Weighted clusters for the spin-1/2 Heisenberg model on the square-octagon lattice with the diameters of its octagons, J = (1, 1, 0.3)

Spins 1/2 sit on the infinite square-octagon lattice with the diameters of its octagons. Its 2D cell has four sites (A1 to A4), and A4(0,−1) is A4 shifted by (0,−1) cells. Each cell's ten bonds form three symmetry classes:
class 1, J₁ = 1: A1–A2, A1–A3, A2–A4, A3–A4 (making squares)
class 2, J₂ = 1: A1–A4(0,−1), A2–A3(1,0) (making dimers)
class 3, J₃ = 0.3: A1–A4(1,−1), A1–A4(−1,−1), A2–A3(1,1), A2–A3(1,−1) (diameters, making chains)
H = Σ J Sᵢ·Sⱼ counts each bond once, with ħ = 1. Bound the ground-state energy per site, e.

Bounds are rounded outwards (lower ones down, upper ones up). Unless stated otherwise, gaps and percentages come from the printed numbers.

Let c₁, c₂, c₃ be the means of ⟨S·S⟩ over each class. Then e = c₁ + 0.5 c₂ + 0.3 c₃. Adding angular momenta shows 2c₁ + c₂ ≥ −5/4 on a three-arm star (A1, A2, A3, A4(0,−1)) and 2c₁ + c₂ + c₃ ≥ −3/2 on a four-arm star (A1, A2, A3, A4(0,−1), A4(1,−1)). Multiplying by 0.2 and 0.3 and summing gives e ≥ −0.7000.

Any state bounds e from above. These repeat a unit along the given cell vectors, perhaps with commuting or disjoint gates on top, so that interval arithmetic can evaluate them on the infinite lattice.
optimized unit | repeated by | e ≤
16 unentangled spins | (2,0) (0,2) | −0.3545
16 spins with 40 commuting gates exp(−iθSᶻSᶻ), one a bond, in local axes | (2,0) (0,2) | −0.4784
one 16-site cluster | (2,0) (0,2) | −0.5212
one 16-site cluster joined by two 4-site gates | (2,0) (1,−2) | −0.5299

For Anderson's cluster bound, spread one cell's total couplings, 4 for c₁, 2 for c₂ and 1.2 for c₃, over the matching terms in a cluster, to make an operator W. Averaged over its symmetry copies, ⟨W⟩ = 4e in the ground state, so e ≥ λ/4 for its lowest eigenvalue λ. The weights can be tuned, and other terms added with weights that cancel over equivalent places, since neither changes that average. These are six of 50 clusters tried with tuned weights, each the best trade-off of bound and simplicity in its size range, except II, picked as a weaker contrast:
I, A1 with its five neighbours and one further site: A1, A4(0,−1), A2, A3, A4, A4(1,−1), A4(−1,−1)
II, a square with four of its twelve neighbours: A1, A2, A3(1,−1), A4(1,−1), A1(1,0), A2(0,−1), A3(1,0), A4(0,−1)
III, a class-2 bond with six of its eight neighbours and one further site: A1, A4(0,−1), A2(0,−1), A2, A3(0,−1), A1(−1,0), A4(−1,−1), A3, A2(−1,−1)
IV, a pentagon with six of its 13 neighbours: A1, A2, A3(1,0), A1(1,0), A4(0,−1), A4(1,−1), A2(0,−1), A3(1,−1), A4, A3, A4(1,0)
V, a pentagon with eight of its 13 neighbours: A1, A2, A3(1,0), A1(1,0), A4(0,−1), A4(1,−1), A2(0,−1), A3(1,−1), A4, A3, A4(1,0), A2(1,0), A3(0,−1)
VI, a class-2 bond with its eight neighbours and six further sites: A1, A4(0,−1), A2, A3, A2(0,−1), A3(0,−1), A4, A1(0,−1), A1(1,0), A1(−1,0), A4(1,−1), A4(−1,−1), A2(−1,0), A3(1,0), A2(−1,−1), A3(1,−1)

The table has certified lower bounds on e, with the number of free weights in brackets. The gap is from a row's best bound to the best trial state's energy, relative to that energy's magnitude, 0.5299.
cluster | sites | bonds by class | equal weights | tuned weights | added pair terms | added four-site terms | gap | seconds
I | 7 | 4+1+2 | −0.7289 | −0.6727 (1) | −0.6713 (2) | none free | 27% | <0.1
II | 8 | 4+4+4 | −0.7847 | none free | none free | none free | 48% | 0.1
III | 9 | 5+3+3 | −0.6800 | −0.6339 (8) | −0.5955 (24) | −0.5851 (179) | 10% | 10
IV | 11 | 8+4+4 | −0.6273 | −0.6006 (13) | −0.5794 (43) | not run | 9.3% | 2
V | 13 | 11+4+4 | −0.6255 | −0.5892 (16) | −0.5675 (63) | not run | 7.1% | 14
VI | 16 | 12+7+8 | −0.6304 | −0.5762 (5) | −0.5600 (18) | not run | 5.7% | 21
On VI, tuned weights close 54% of the gap from −0.6304 and added pair terms 16%. The 7 sites of I beat the 8 of II by 0.1134.

Number the sites of VI from 1 to 16. Each row's terms share its weight evenly.
for | terms | equal weight | mean in a ground state of that W | tuned weight
c₁ | 1–3, 1–4, 2–5, 2–6 | 4/3 | −0.464 | 2.61
c₁ | 3–7, 4–7, 5–8, 6–8 | 4/3 | −0.479 | 1.07
c₁ | 9–14, 10–13, 11–16, 12–15 | 4/3 | −0.687 | 0.32
c₂ | 1–2 | 2/7 | −0.048 | 0.8
c₂ | 3–14, 4–13, 5–16, 6–15 | 8/7 | −0.120 | 0.97
c₂ | 9–11, 10–12 | 4/7 | −0.103 | 0.23
c₃ | 1–11, 1–12, 2–9, 2–10 | 0.6 | −0.121 | 0.69
c₃ | 3–16, 4–15, 5–14, 6–13 | 0.6 | −0.109 | 0.51
Equal weights let c₁ be −0.687 on 9–14 but −0.464 on the equivalent 1–3. Tuning gives these two terms the weights 0.080 and 0.65, and both means become −0.435 in a mixture of the tuned W's lowest states. For total Sᶻ = 0, 1, 2, 3, 4, W's lowest levels are −2.3052, −2.3052, −2.2972, −2.1243, −1.9338, and no other sector goes below the least of them. With these rounded weights, interval Cholesky factorization proves W ≥ −2.3052, so e ≥ −0.5763. The table's −0.5762 comes from a separate certificate, with the weights tuned to seven decimals.

That optimum still tells apart operators that the lattice makes equivalent. Added terms equalize the sets (a), (b) and (c) in turn, each the best of up to four tried, using seven of the 13 further free weights.
set | added terms | mean just before its turn | weight
(a) | S·S on 1–5, 1–6, 2–3, 2–4 | 0.075 | −0.1
(a) | S·S on 1–13, 1–14, 2–15, 2–16 | 0.064 | −0.2
(a) | S·S on 3–9, 4–10, 5–11, 6–12 | 0.022 | −0.07
(a) | S·S on 7–13, 7–14, 8–15, 8–16 | 0.139 | 0.56
(a) | S·S on 9–16, 10–15, 11–14, 12–13 | −0.038 | −0.19
(b) | S·S on 3–15, 4–16, 5–13, 6–14 | −0.105 | 0.23
(b) | S·S on 7–11, 7–12, 8–9, 8–10 | −0.171 | −0.23
(c) | S·S on 1–9, 1–10, 2–11, 2–12 | −0.029 | 0.1
(c) | S·S on 3–5, 4–6 | −0.041 | −0.15
(c) | S·S on 13–15, 14–16 | −0.008 | 0.05
The eight earlier weights are now 2.8, 1.17, 0.03, 0.84, 1.14, 0.02, 0.6, 0.6. With this rounding, W ≥ −2.2441, so e ≥ −0.5611, a gain of 0.0152. With unrounded weights, the three steps bring 84%, 14% and 2% of the gain. The table's −0.5600 comes from a separate certificate, with all 18 free weights tuned to seven decimals.

The best lower bound is the table's entry for VI with added pair terms, whose certificate isn't printed. So −0.5600 ≤ e ≤ −0.5299, which is 0.1754 to 0.2055 below the unentangled state's −0.3545. Diagonalizing 20 sites with periods (2,−1) (1,2) gives an uncertified −0.5493.
uncertified mean | optimum of cluster VI | best trial state | difference × coefficient in e
c₁ | −0.4497 | −0.4673 | −0.0176
c₂ | −0.1475 | −0.1262 | 0.0107
c₃ | −0.1214 | 0.0014 | 0.0368
The last column adds up to 0.0299, which differs from cluster VI's gap of 0.0301 owing to rounding.

Retuning cluster V, without added terms, at other values of J₂ gives these bounds, beside its uncertified means:
J₂ | e ≥ | c₁ | c₂ | c₃
0.25 | −0.5432 | −0.46 | −0.06 | −0.26
0.5 | −0.5527 | −0.45 | −0.10 | −0.26
0.75 | −0.5675 | −0.44 | −0.14 | −0.25
1.25 | −0.6219 | −0.39 | −0.33 | −0.10
1.5 | −0.6746 | −0.30 | −0.51 | 0.01
2 | −0.8263 | −0.16 | −0.66 | −0.02
Used as a trial state at another J₂, the original ground state has energy e + (0.5 c₂)(J₂ − 1), which can't be below that row's bound. Since e ≤ −0.5299, J₂ = 1.5 gives c₂ ≥ (−0.6746 + 0.5299)/0.25 ≥ −0.579 and J₂ = 0.25 gives c₂ ≤ (−0.5432 + 0.5299)/(−0.375) ≤ 0.036.